A particle in a polyomino of 14 squares with two partitions

· A B C
D E F G
H I J K
L M N ·

A to N are unit squares. Walls of zero thickness stand between E and I and between I and J. Bound the lowest eigenvalue λ of the continuum −∇² in the lettered region, with ψ = 0 on its walls. Where is the coarse lower bound's slack?

Bounds are rounded outwards (lower ones down, upper ones up). Gaps come from the printed bounds.

Enlarging the region lowers λ, so the enclosing 4×4 box gives λ ≥ π²(1/16 + 1/16) ≥ 1.233. Rounding it into a disc of the same area 14 also lowers it (Faber–Krahn), so λ ≥ 2.4048²π/14 ≥ 1.297. Along a wall-to-wall chord of length ℓ, the kinetic energy is at least π²/ℓ² per unit probability. Summed over the axis-parallel chords through a point, 1/ℓ² is 1/16 + 1/16 = 1/8 in F; 1/16 + 1/9 = 25/144 in B, D, G and N; 1/9 + 1/9 = 2/9 in C and L; 1/16 + 1/4 = 5/16 in E and J; 1/9 + 1/4 = 13/36 in A, H, K and M; 1/4 + 1/4 = 1/2 in I. So λ ≥ π²/8 ≥ 1.233.

The inscribed 3×2 rectangle ABCEFG gives λ ≤ 13π²/36 ≤ 3.565. A better trial state mixes the normalized ground states of four rectangles, each extended by zero: u₁ on ABCEFG (3×2, level 3.565), u₂ on BCFGJK (2×3, level 3.565), u₃ on BFJN (1×4, level 10.49) and u₄ on DEFG (4×1, level 10.49). Where they overlap, (∫uᵢuⱼ, ∫∇uᵢ·∇uⱼ) is (0.656, 1.44) for u₁u₂; (0.429, 0.737) for u₁u₃ and u₂u₄; (0.534, 1.65) for u₁u₄ and u₂u₃; (0.335, 0.415) for u₃u₄. These are rounded to the safe side, and ψ = 10u₁ + 10u₂ + u₃ + u₄ has ∫ψ² ≥ 372.39 and ∫|∇ψ|² ≤ 1118.29, so λ ≤ 3.004.

Hersch's method gives each shared edge its own number p, and adds p∫ψ² over that edge to the energy on one side and −p∫ψ² on the other, which changes nothing in total. Each square then separates into intervals with these Robin coefficients at their ends (∞ at walls), and λ is at least the lowest square's level. The table gives each interval's two coefficients and its ground state, with rounded constants and coordinates measured within the square, and adds up the exact levels, each rounded down.

square | x ends: ground state | y ends: ground state | level ≥
A | (∞, −0.49): sin(1.18x) | (−0.59, ∞): sin(1.06(1−y)) | 1.382 + 1.133 = 2.515
B | (0.49, 0.54): cos(0.973x − 0.47) | (−0.42, ∞): sin(1.25(1−y)) | 0.946 + 1.551 = 2.497
C | (−0.54, ∞): sin(1.12(1−x)) | (−0.54, ∞): sin(1.12(1−y)) | 1.259 + 1.259 = 2.518
D | (∞, −1.44): sinh(1.20x) | (0.89, ∞): sin(1.99(1−y)) | −1.442 + 3.964 = 2.522
E | (1.44, −1.06): sinh(1.01x + 0.87) | (∞, 0.59): sin(1.88y) | −1.025 + 3.517 = 2.492
F | (1.06, 0.42): cos(1.12x − 0.76) | (1.06, 0.42): cos(1.12y − 0.76) | 1.250 + 1.250 = 2.500
G | (−0.42, ∞): sin(1.25(1−x)) | (0.49, 0.54): cos(0.973y − 0.47) | 1.551 + 0.946 = 2.497
H | (∞, 0.54): sin(1.85x) | (0.54, −0.89): cosh(0.966y + 0.63) | 3.438 − 0.934 = 2.504
I | (−0.54, ∞): sin(1.12(1−x)) | (−0.54, ∞): sin(1.12(1−y)) | 1.259 + 1.259 = 2.518
J | (∞, 0.59): sin(1.88x) | (1.44, −1.06): sinh(1.01y + 0.87) | 3.517 − 1.025 = 2.492
K | (−0.59, ∞): sin(1.06(1−x)) | (∞, −0.49): sin(1.18y) | 1.133 + 1.382 = 2.515
L | (∞, −0.54): sin(1.12x) | (∞, −0.54): sin(1.12y) | 1.259 + 1.259 = 2.518
M | (0.54, −0.89): cosh(0.966x + 0.63) | (∞, 0.54): sin(1.85y) | −0.934 + 3.438 = 2.504
N | (0.89, ∞): sin(1.99(1−x)) | (∞, −1.44): sinh(1.20y) | 3.964 − 1.442 = 2.522

Hence λ ≥ 2.492, set by E and J. Subdividing tightens this. Each row below uses the optimal p on its grid for the lower bound, and Rayleigh–Ritz with piecewise biquadratic functions for the upper one. Graded parts grow as 1:3:5:… from both ends.

parts per side | numbers p | functions | lower | upper | gap/upper | time
1 | 18 | 36 | 2.501 | 2.700 | 7.4% | 7 ms
2 equal | 92 | 184 | 2.580 | 2.678 | 3.7% | 20 ms
4 equal | 408 | 816 | 2.624 | 2.670 | 1.7% | 40 ms
8 equal | 1712 | 3424 | 2.646 | 2.667 | 0.79% | 0.2 s
8 graded | 1712 | 3424 | 2.654 | 2.665 | 0.41% | 0.2 s
16 graded | 7008 | 14016 | 2.6614 | 2.6644 | 0.11% | 0.8 s

The certificate's 2.492 closes 87% of the gap between Faber–Krahn's 1.297 and the upper bound 2.6644.

With undivided squares, the best p makes all 14 levels equal, and their Lagrange multipliers act as probabilities. On the best trial state the 14 inequalities have a total slack of 2.6644 − 2.501 ≈ 0.16. The shares, uncertified, are:

square | multiplier | trial probability | slack
F | 35.2% | 36.2% | 50.7%
B, G (each) | 14.9% | 16.8% | 2.1%
E, J (each) | 8.6% | 7.0% | 16.0%
C | 4.9% | 6.3% | 0.1%
A, K (each) | 5.3% | 4.8% | 2.0%
D, N (each) | 0.6% | 0.1% | 4.2%
the other four together | 1.1% | 0.1% | 0.7%
sum as rounded | 100.0% | 100.0% | 100.1%